Weighted clusters for the spin-1/2 XXZ model on the bilayer honeycomb lattice, J = (0.6, 1), Δ = 3

Spins 1/2 sit on the infinite bilayer honeycomb lattice. Its 2D cell has four sites (A1 to A4), and A2(−1,0) is A2 shifted by (−1,0) cells. Each cell's eight bonds form two symmetry classes:
class 1, J₁ = 0.6: A1–A2, A1–A2(−1,0), A1–A2(0,−1), A3–A4, A3–A4(1,0), A3–A4(0,1) (in a layer, making separate nets)
class 2, J₂ = 1: A1–A4, A2–A3 (rungs, making dimers)
H = Σ J (SˣᵢSˣⱼ + SʸᵢSʸⱼ + Δ SᶻᵢSᶻⱼ) counts each bond once, with Δ = 3 and ħ = 1. Bound the ground-state energy per site, e.

Bounds are rounded outwards (lower ones down, upper ones up). Gaps and percentages come from the printed numbers.

Let t₁, t₂ be the means of ⟨SˣSˣ + SʸSʸ⟩ over each class and z₁, z₂ those of ⟨SᶻSᶻ⟩ over each class. Then e = 0.9 t₁ + 0.5 t₂ + 2.7 z₁ + 1.5 z₂. One bond splits by its total Sᶻ, with levels −0.75, −0.15, 0.45 in class 1; −1.25, −0.25, 0.75 in class 2. Term by term, e ≥ −(3/2) × 0.75 − (1/2) × 1.25 = −1.7500.

Any state bounds e from above. These repeat a unit along the given cell vectors, perhaps with commuting or disjoint gates on top, so that interval arithmetic can evaluate them on the infinite lattice.
optimized unit | repeated by | e ≤
four unentangled spins | (1,0) (0,1) | −1.05 + 10⁻⁶
four spins with 8 commuting gates exp(−iθSᶻSᶻ), one a bond, in local axes | (1,0) (0,1) | −1.0925
one 12-site cluster | (1,1) (1,−2) | −1.0868
one 12-site cluster joined by three 4-site gates | (1,1) (1,−2) | −1.0937

For Anderson's cluster bound, spread one cell's total couplings, 3.6 for t₁, 2 for t₂, 10.8 for z₁ and 6 for z₂, over the matching terms in a cluster, to make an operator W. Averaged over its symmetry copies, ⟨W⟩ = 4e in the ground state, so e ≥ λ/4 for its lowest eigenvalue λ. The weights can be tuned, and other terms added with weights that cancel over equivalent places, since neither changes that average. These are six of 38 clusters tried with tuned weights, each the best trade-off of bound and simplicity in its size range, except V, picked as a weaker contrast:
I, A1 with its four neighbours: A1, A4, A2, A2(−1,0), A2(0,−1)
II, A1 with its four neighbours and two further sites: A1, A2, A4, A2(−1,0), A2(0,−1), A3(−1,0), A3(0,−1)
III, a class-2 bond with its six neighbours: A1, A4, A2, A3, A2(−1,0), A2(0,−1), A3(−1,0), A3(0,−1)
IV, a square with its eight neighbours: A1, A2, A3, A4, A1(1,0), A1(0,1), A2(−1,0), A2(0,−1), A3(−1,0), A3(0,−1), A4(1,0), A4(0,1)
V, a class-1 hexagon with six of its twelve neighbours: A1, A2, A1(1,0), A2(1,−1), A1(1,−1), A2(0,−1), A3, A4, A3(0,−1), A4(1,0), A3(1,−1), A4(1,−1)
VI, A1 with its four neighbours and nine further sites: A1, A4, A2, A2(−1,0), A2(0,−1), A3, A3(−1,0), A3(0,−1), A1(1,0), A1(−1,0), A1(0,1), A1(0,−1), A1(1,−1), A1(−1,1)

The table has certified lower bounds on e, with the number of free weights in brackets. The gap is from a row's best bound to the best trial state's energy, relative to that energy's magnitude, 1.0937.
cluster | sites | bonds by class | equal weights | tuned weights | added pair terms | added four-site terms | gap | seconds
I | 5 | 3+1 | −1.1326 | none free | none free | none free | 3.6% | <0.1
II | 7 | 5+3 | −1.1289 | −1.1045 (6) | −1.0991 (16) | −1.0987 (120) | 0.46% | 0.5
III | 8 | 6+4 | −1.1258 | −1.0990 (2) | none free | −1.0987 (3) | 0.46% | 0.5
IV | 12 | 10+6 | −1.1174 | −1.0950 (4) | −1.0945 (10) | not run | 0.073% | 2
V | 12 | 12+6 | −1.1099 | none free | none free | none free | 1.5% | 0.4
VI | 14 | 12+4 | −1.1134 | −1.0949 (6) | −1.0941 (20) | not run | 0.037% | 13
On VI, tuned weights close 94% of the gap from −1.1134 and added pair terms 4.1%. The 8 sites of III beat the 12 of V by 0.0112.

Number the sites of III from 1 to 8. Each row's terms share its weight evenly.
for | terms | equal weight | mean in a ground state of that W | tuned weight
t₁ | 1–3, 1–5, 1–6, 2–4, 2–7, 2–8 | 3.6 | −0.100 | 3.6
t₂ | 1–2 | 0.5 | −0.064 | 1.1
t₂ | 3–4, 5–7, 6–8 | 1.5 | −0.168 | 0.9
z₁ | 1–3, 1–5, 1–6, 2–4, 2–7, 2–8 | 10.8 | −0.226 | 10.8
z₂ | 1–2 | 1.5 | −0.222 | 9.8
z₂ | 3–4, 5–7, 6–8 | 4.5 | −0.240 | −3.8
Equal weights let t₂ be −0.168 on 3–4 but −0.064 on the equivalent 1–2. Tuning gives these two terms the weights 0.30 and 1.1, and both means become −0.109 in a mixture of the tuned W's lowest states. For total Sᶻ = 0, 1, 2, 3, 4, W's lowest levels are −4.3957, −4.2397, −4.1444, −3.9848, 4.2000. With these rounded weights, interval Cholesky factorization proves W ≥ −4.3958, so e ≥ −1.0990.

The best lower bound is the table's entry for VI with added pair terms, whose certificate isn't printed. So −1.0941 ≤ e ≤ −1.0937. Quantum Monte Carlo on 896 sites at temperature 1/40 gives an uncertified −1.0933 ± 0.0002, which is 0.0004 above the upper bound, but within twice its error of it.

Retuning cluster IV, without added terms, at other values of Δ gives these bounds, beside its uncertified means:
Δ | e ≥ | t₁ | t₂ | z₁ | z₂
0 | −0.4036 | −0.27 | −0.32 | −0.04 | −0.08
1 | −0.5180 | −0.20 | −0.32 | −0.10 | −0.16
2 | −0.7710 | −0.08 | −0.16 | −0.21 | −0.23
4 | −1.4333 | −0.04 | −0.07 | −0.24 | −0.25
5 | −1.7765 | −0.03 | −0.06 | −0.25 | −0.25
7 | −2.4688 | −0.02 | −0.04 | −0.25 | −0.25
Used as a trial state at another Δ, the original ground state has energy e + (0.9 z₁ + 0.5 z₂)(Δ − 3), which can't be below that row's bound. Since e ≤ −1.0937, Δ = 4 gives 0.9 z₁ + 0.5 z₂ ≥ (−1.4333 + 1.0937)/1 ≥ −0.340 and Δ = 2 gives 0.9 z₁ + 0.5 z₂ ≤ (−0.7710 + 1.0937)/(−1) ≤ −0.322.